Ising three-leg ladder, with J₁, J₂, J₃, J₄ and h

Each cell of an infinite three-leg ladder has spins a, b and c, each ±1. A prime marks a spin of the previous cell. The energy is the sum over cells of w = J₁(ab + bc) + J₂(aa′ + cc′) + J₃bb′ + J₄(ba′ + cb′) − h(a + b + c). Bound the least energy per cell, E₀, over all sequences, for (J₁, J₂, J₃, J₄, h) = (1, 6, 3, 1, 12), (6, 6, 5, 7, 8) and (−2, 2, −2, 1, 2).

A sequence is a walk v → v′ on 8 states, the last cell, and w(x) is the cost of appending x. For any function u, u(v′) − u(v) telescopes, so E₀ ≥ min [w + u(v′) − u(v)] over all steps. Any cycle's mean cost is an upper bound, and the best u reaches the minimum mean cycle.

For (1, 6, 3, 1, 12), no step is cheaper than appending +++ to −−−, so E₀ ≥ 2 − 12 − 3 − 2 − 36 = −51. Howard's policy iteration chooses one step p from each state, at first the cheapest. It keeps the best cycle, reroutes the states that miss it, and solves u(v) = w − (cycle mean) + u(v′) along p. The next round takes the steps of least w + u(v′). The table gives each round's p, after rerouting, and its u.

v | w(+++) | w(++−) | w(+−+) | w(+−−) | w(−++) | w(−+−) | w(−−+) | w(−−−) | p₁ | u₁ | p₂ | u₂
+++ | −17 | −9 | −5 | 7 | −7 | 1 | 9 | 21 | +++ | 0 | −+− | 0
++− | −29 | 3 | −17 | 19 | −19 | 13 | −3 | 33 | +++ | −12 | −++ | −8
+−+ | −25 | −13 | −1 | 15 | −15 | −3 | 13 | 29 | +++ | −8 | −++ | −4
+−− | −37 | −1 | −13 | 27 | −27 | 9 | 1 | 41 | +++ | −20 | +++ | −16
−++ | −31 | −23 | −15 | −3 | 3 | 11 | 23 | 35 | +++ | −14 | +++ | −10
−+− | −43 | −11 | −27 | 9 | −9 | 23 | 11 | 47 | +++ | −26 | +++ | −22
−−+ | −39 | −27 | −11 | 5 | −5 | 7 | 27 | 43 | +++ | −22 | +++ | −18
−−− | −51 | −15 | −23 | 17 | −17 | 19 | 15 | 55 | +++ | −34 | +++ | −30

Gaps are relative to the full range of the energy per cell, from the minimum to the maximum mean cycle, 76.
Round 1: repeating (+++) gives E₀ ≤ −17. The worst step, +++ → −+−, gives E₀ ≥ 1 − 26 = −25, a gap of 11%.
Round 2: repeating (−+− +++) gives E₀ ≤ −21. Take u = u₂. Then no excess Δ = w + u(v′) − u(v) + 21 is negative:

v | u | Δ(+++) | Δ(++−) | Δ(+−+) | Δ(+−−) | Δ(−++) | Δ(−+−) | Δ(−−+) | Δ(−−−)
+++ | 0 | 4 | 4 | 12 | 12 | 4 | 0 | 12 | 12
++− | −8 | 0 | 24 | 8 | 32 | 0 | 20 | 8 | 32
+−+ | −4 | 0 | 4 | 20 | 24 | 0 | 0 | 20 | 24
+−− | −16 | 0 | 28 | 20 | 48 | 0 | 24 | 20 | 48
−++ | −10 | 0 | 0 | 12 | 12 | 24 | 20 | 36 | 36
−+− | −22 | 0 | 24 | 12 | 36 | 24 | 44 | 36 | 60
−−+ | −18 | 0 | 4 | 24 | 28 | 24 | 24 | 48 | 52
−−− | −30 | 0 | 28 | 24 | 52 | 24 | 48 | 48 | 76

Δ vanishes along −+− → +++ → −+−, which repeats (+++ −+−), so E₀ = J₃ − 2J₂ − h = −21. The only other such cycle, (++− −++), shares no state with it, so there is no residual entropy. Now vary h ≥ 0 alone. As E₀ is concave, certificates at the crossings and limits (not shown) prove the whole table.

a ground state | E₀ | range
(+++ −−−) | −15 | 0 ≤ h ≤ 6
(+++ −+−) | −9 − h | 6 ≤ h ≤ 14
(+++) | 19 − 3h | h ≥ 14

For (6, 6, 5, 7, 8), no step is cheaper than appending +++ to −−−, so E₀ ≥ 12 − 12 − 5 − 14 − 24 = −43.

v | w(+++) | w(++−) | w(+−+) | w(+−−) | w(−++) | w(−+−) | w(−−+) | w(−−−) | p₁ | u₁ | p₂ | u₂ | p₃ | u₃
+++ | 19 | −3 | −13 | −11 | 11 | −11 | 3 | 5 | +−+ | 4 | +−− | 2 | +−− | 2
++− | 7 | 9 | −25 | 1 | −1 | 1 | −9 | 17 | +−+ | −8 | +−+ | 0 | +−+ | 0
+−+ | −5 | 1 | −17 | 13 | −13 | −7 | −1 | 29 | +−+ | 0 | −++ | 8/3 | −++ | 8/3
+−− | −17 | 13 | −29 | 25 | −25 | 5 | −13 | 41 | +−+ | −12 | −++ | −28/3 | −++ | −28/3
−++ | −7 | −29 | −11 | −9 | 9 | −13 | 29 | 31 | ++− | −20 | ++− | −20/3 | ++− | −20/3
−+− | −19 | −17 | −23 | 3 | −3 | −1 | 17 | 43 | +−+ | −6 | ++− | 16/3 | +−+ | 2
−−+ | −31 | −25 | −15 | 15 | −15 | −9 | 25 | 55 | +++ | −10 | −++ | 2/3 | +++ | −20/3
−−− | −43 | −13 | −27 | 27 | −27 | 3 | 13 | 67 | +++ | −22 | −++ | −34/3 | +++ | −56/3

Gaps are relative to the full range, 268/3.
Round 1: repeating (+−+) gives E₀ ≤ −17. A worst step, +−+ → −++, gives E₀ ≥ −13 − 20 = −33, a gap of 18%.
Round 2: repeating (+−+ −++ ++−) gives E₀ ≤ −67/3. A worst step, −−+ → +++, gives E₀ ≥ −31 + 2 − 2/3 = −89/3, a gap of 8.2%.
Round 3: repeating (+−+ −++ ++−) gives E₀ ≤ −67/3. Take u = u₃. Then no excess Δ = w + u(v′) − u(v) + 67/3 is negative:

v | u | Δ(+++) | Δ(++−) | Δ(+−+) | Δ(+−−) | Δ(−++) | Δ(−+−) | Δ(−−+) | Δ(−−−)
+++ | 2 | 124/3 | 52/3 | 10 | 0 | 74/3 | 34/3 | 50/3 | 20/3
++− | 0 | 94/3 | 94/3 | 0 | 14 | 44/3 | 76/3 | 20/3 | 62/3
+−+ | 8/3 | 50/3 | 62/3 | 16/3 | 70/3 | 0 | 44/3 | 12 | 30
+−− | −28/3 | 50/3 | 134/3 | 16/3 | 142/3 | 0 | 116/3 | 12 | 54
−++ | −20/3 | 24 | 0 | 62/3 | 32/3 | 94/3 | 18 | 154/3 | 124/3
−+− | 2 | 10/3 | 10/3 | 0 | 14 | 32/3 | 64/3 | 92/3 | 134/3
−−+ | −20/3 | 0 | 4 | 50/3 | 104/3 | 22/3 | 22 | 142/3 | 196/3
−−− | −56/3 | 0 | 28 | 50/3 | 176/3 | 22/3 | 46 | 142/3 | 268/3

Δ vanishes along −++ → ++− → +−+ → −++, which repeats (++− +−+ −++), so E₀ = (−2J₁ − 2J₂ − J₃ − 2J₄ − 3h)/3 = −67/3. No other cycle ties. A cheapest fault, …(++− +−+ −++) ++− +−+ +−+ −++ (++− +−+ −++)…, pays 16/3 on +−+ → +−+. Now vary h ≥ 0 alone.

a ground state | E₀ | range
(+++ −−−) | −19 | 0 ≤ h ≤ 14/3
(++− +−+ −++) | (−43 − 3h)/3 | 14/3 ≤ h ≤ 64/3
(+++ +−+) | 7 − 2h | 64/3 ≤ h ≤ 36
(+++) | 43 − 3h | h ≥ 36

For (−2, 2, −2, 1, 2), no step is cheaper than appending +++ to −+−, so E₀ ≥ −4 − 4 − 2 − 6 = −16.

v | w(+++) | w(++−) | w(+−+) | w(+−−) | w(−++) | w(−+−) | w(−−+) | w(−−−) | p₁ | u₁ | p₂ | u₂
+++ | −6 | −4 | 8 | 2 | −2 | 0 | 4 | −2 | +++ | 0 | −+− | 0
++− | −10 | 0 | 4 | 6 | −6 | 4 | 0 | 2 | +++ | −4 | −++ | −2
+−+ | −4 | 2 | 2 | 0 | 0 | 6 | −2 | −4 | +++ | 2 | −−− | −2
+−− | −8 | 6 | −2 | 4 | −4 | 10 | −6 | 0 | +++ | −2 | −++ | 0
−++ | −12 | −10 | 6 | 0 | 0 | 2 | 10 | 4 | +++ | −6 | +++ | −4
−+− | −16 | −6 | 2 | 4 | −4 | 6 | 6 | 8 | +++ | −10 | +++ | −8
−−+ | −10 | −4 | 0 | −2 | 2 | 8 | 4 | 2 | +++ | −4 | +++ | −2
−−− | −14 | 0 | −4 | 2 | −2 | 12 | 0 | 6 | +++ | −8 | +++ | −6

Gaps are relative to the full range, 18.
Round 1: repeating (+++) gives E₀ ≤ −6. The worst step, +−+ → −−−, gives E₀ ≥ −4 − 8 − 2 = −14, a gap of 44%.
Round 2: repeating (−+− +++) gives E₀ ≤ −8. Take u = u₂. Then no excess Δ = w + u(v′) − u(v) + 8 is negative:

v | u | Δ(+++) | Δ(++−) | Δ(+−+) | Δ(+−−) | Δ(−++) | Δ(−+−) | Δ(−−+) | Δ(−−−)
+++ | 0 | 2 | 2 | 14 | 10 | 2 | 0 | 10 | 0
++− | −2 | 0 | 8 | 12 | 16 | 0 | 6 | 8 | 6
+−+ | −2 | 6 | 10 | 10 | 10 | 6 | 8 | 6 | 0
+−− | 0 | 0 | 12 | 4 | 12 | 0 | 10 | 0 | 2
−++ | −4 | 0 | 0 | 16 | 12 | 8 | 6 | 20 | 10
−+− | −8 | 0 | 8 | 16 | 20 | 8 | 14 | 20 | 18
−−+ | −2 | 0 | 4 | 8 | 8 | 8 | 10 | 12 | 6
−−− | −6 | 0 | 12 | 8 | 16 | 8 | 18 | 12 | 14

Δ vanishes along −+− → +++ → −+−, which repeats (+++ −+−), so E₀ = J₃ − 2J₂ − h = −8. Other cycles, such as (+++ −−−) and (++− −++), have no excess either. In all, 6 steps on 5 states lie on such cycles. The largest eigenvalue of their adjacency matrix is the root 1.4142 of x² − 2, whose logarithm, 0.347, is the residual entropy per cell. Now vary h ≥ 0 alone.

a ground state | E₀ | range
(+++ −−−) | −8 | 0 ≤ h ≤ 2
(+++ −+−) | −6 − h | 2 ≤ h ≤ 3
(+++) | −3h | h ≥ 3